Lower bounds from smaller clusters, for charges (+3, +3, −2, −2, −2) of masses (10, 10, 3, 1, 1) in a plane

Five point charges move in a continuous plane, with H = Σ pᵢ²/2mᵢ + Σᵢ<ⱼ qᵢqⱼ/rᵢⱼ and ħ = 1. Particles 1 to 5 have charges +3, +3, −2, −2, −2 and masses 10, 10, 3, 1, 1. E is the bottom of the spectrum, at zero total momentum, with identical particles symmetric in space. Labels such as 13 name groups of particles. Bound E by splitting H.

Bounds are rounded outwards (lower ones down, upper ones up). Gaps, and percentages of them, come from the printed numbers.

If H is split into pieces, E is at least the sum of their ground energies. An attraction −g/r with kinetic energy νk²/2, where the momentum k is conjugate to the separation, has the ground energy −2g²/ν. An isolated pair has ν = 1/mᵢ + 1/mⱼ:
attracting pairs | g | ν | energy alone
13, 23 | 6 | 13/30 | −166.2
14, 15, 24, 25 | 6 | 1.1 | −65.45

Drop the repulsions (12, 34, 35, 45) and divide each particle's kinetic energy equally among its attractions. Rounded down, the pairs get ν₁₃ = ν₂₃ = 0.2; ν₁₄ = ν₁₅ = ν₂₄ = ν₂₅ = 8/15, so E ≥ −2[2 × 36/0.2 + 4 × 36/(8/15)] = −1260.00. Better, particle 1 gives all to 13; 2 gives all to 23; 3 gives 0.5 to 13 and 0.5 to 23; 4 gives 0.5 to 14 and 0.5 to 24; 5 gives 0.5 to 15 and 0.5 to 25. Then ν₁₃ = ν₂₃ = 4/15; ν₁₄ = ν₁₅ = ν₂₄ = ν₂₅ = 0.5, and E ≥ −2[2 × 36/(4/15) + 4 × 36/0.5] = −1116.00.

At zero total momentum p₁ can be eliminated, and any combination Σcₙpₙ with cⱼ − cᵢ = 1 (and c₁ = 0) is conjugate to the separation of i and j. A semidefinite program picks
k₁₃ = 0.48p₂ + p₃ + 0.3p₄ + 0.3p₅, ν₁₃ = 0.328
k₁₄ = 0.14p₂ + 0.09p₃ + p₄ + 0.09p₅, ν₁₄ = 0.603
k₁₅ = 0.14p₂ + 0.09p₃ + 0.09p₄ + p₅, ν₁₅ = 0.603
k₂₃ = −0.48p₂ + 0.52p₃ − 0.18p₄ − 0.18p₅, ν₂₃ = 0.328
k₂₄ = −0.14p₂ − 0.05p₃ + 0.86p₄ − 0.05p₅, ν₂₄ = 0.603
k₂₅ = −0.14p₂ − 0.05p₃ − 0.05p₄ + 0.86p₅, ν₂₅ = 0.603
To three decimals, Σνk² is 0.198p₂² + 0.429p₃² + 1.096p₄² + 1.096p₅² + 0.198p₂·p₃ + 0.198p₂·p₄ + 0.198p₂·p₅ + 0.205p₃·p₄ + 0.205p₃·p₅ + 0.194p₄·p₅, and twice the kinetic energy is 0.2p₂² + 0.433p₃² + 1.1p₄² + 1.1p₅² + 0.2p₂·p₃ + 0.2p₂·p₄ + 0.2p₂·p₅ + 0.2p₃·p₄ + 0.2p₃·p₅ + 0.2p₄·p₅. Unrounded, the latter minus the former is positive semidefinite. So E ≥ −2[2 × 36/0.328 + 4 × 36/0.603] ≥ −916.64.

A triple can also keep part of a repulsion. Each takes a positive part of the kinetic form, which fixes its three ν (rounded here, with their shares of the isolated values; the rest of each is spent in triples that lack that pair). Its energy is at least inf (hφ)/φ for its Hamiltonian h and any φ > 0 (Barta). Here log φ is a polynomial of 255 terms in compactified distances, and Bernstein expansions verify the infimum. With optimized shares:
134 (and likewise 135, 234, 235): potential −1.11/r₁₃ − 2.04/r₁₄ + 2/r₃₄, with ν₁₃ = 0.07252 (17%), ν₁₄ = 0.23300 (21%), ν₃₄ = 0.08989 (6.7%). Its pair 14 alone would have −35.72, and the triple is above −36.279.
145 (and likewise 245): potential −1.62/r₁₄ − 1.62/r₁₅ + 2/r₄₅, with ν₁₄ = 0.1831 (17%), ν₁₅ = 0.1831 (17%), ν₄₅ = 0.1667 (8.3%). Its pair 14 alone would have −28.67, and the triple is above −29.191.
123: potential −3.78/r₁₃ − 3.78/r₂₃ + 5.4/r₁₂, with ν₁₃ = 0.2674 (62%), ν₂₃ = 0.2674 (62%), ν₁₂ = 0.0175 (8.8%). Its pair 13 alone would have −106.9, and the triple is above −107.745.
124 (and likewise 125): potential −2.34/r₁₄ − 2.34/r₂₄ + 1.8/r₁₂, with ν₁₄ = 0.4488 (41%), ν₂₄ = 0.4488 (41%), ν₁₂ < 0.0001. Its pair 14 alone would have −24.40, and the triple is above −40.617.
So E ≥ −4 × 36.279 − 2 × 29.191 − 107.745 − 2 × 40.617 ≥ −392.48.

From above, 300 correlated Gaussians give E ≤ −291.63, in ball arithmetic. Relative to that energy:
pieces | E ≥ | gap | seconds
pairs, equal shares | −1260.00 | 332% | –
pairs, tuned shares | −1116.00 | 283% | –
pairs, mixed momenta | −916.64 | 214% | 0.02
triples | −392.48 | 35% | 110
Thus −392.48 ≤ E ≤ −291.63, from the row for triples. Triples close 84% of the gap that pairs leave.

The rest is uncertified. The triples' own trial energies add up to −385.75, so up to about 6.7% of their gap comes from bounding them, and the rest from the splitting. With the repulsions dropped, the best triples would give about −859. In the Gaussian state the repulsion is 138 (12), 114 (34, 35) and 42.8 (45), or 47% of the pairs' gap of 625.01. Each triple's mean in that state exceeds its bound. The last column is the loss, relative to |E|, of the best splitting without that triple and its copies.
triple | mean | excess, over all copies | loss without it
134 (×4) | −23.000 | 53.116 | 29%
145 (×2) | −17.953 | 22.476 | 10%
123 | −102.095 | 5.650 | 40%
124 (×2) | −30.818 | 19.598 | 22%

The relaxations' optimal ⟨1/r⟩, beside the Gaussian state's:
pairs | coupling | pairs' optimum | triples' optimum | Gaussians
12 | +9 | dropped | 12 | 15.3
13, 23 | −6 | 73.2 | 37 | 37.5
14, 15, 24, 25 | −6 | 39.8 | 21 | 17.9
34, 35 | +4 | dropped | 6.6 | 14.3
45 | +4 | dropped | 5.9 | 10.7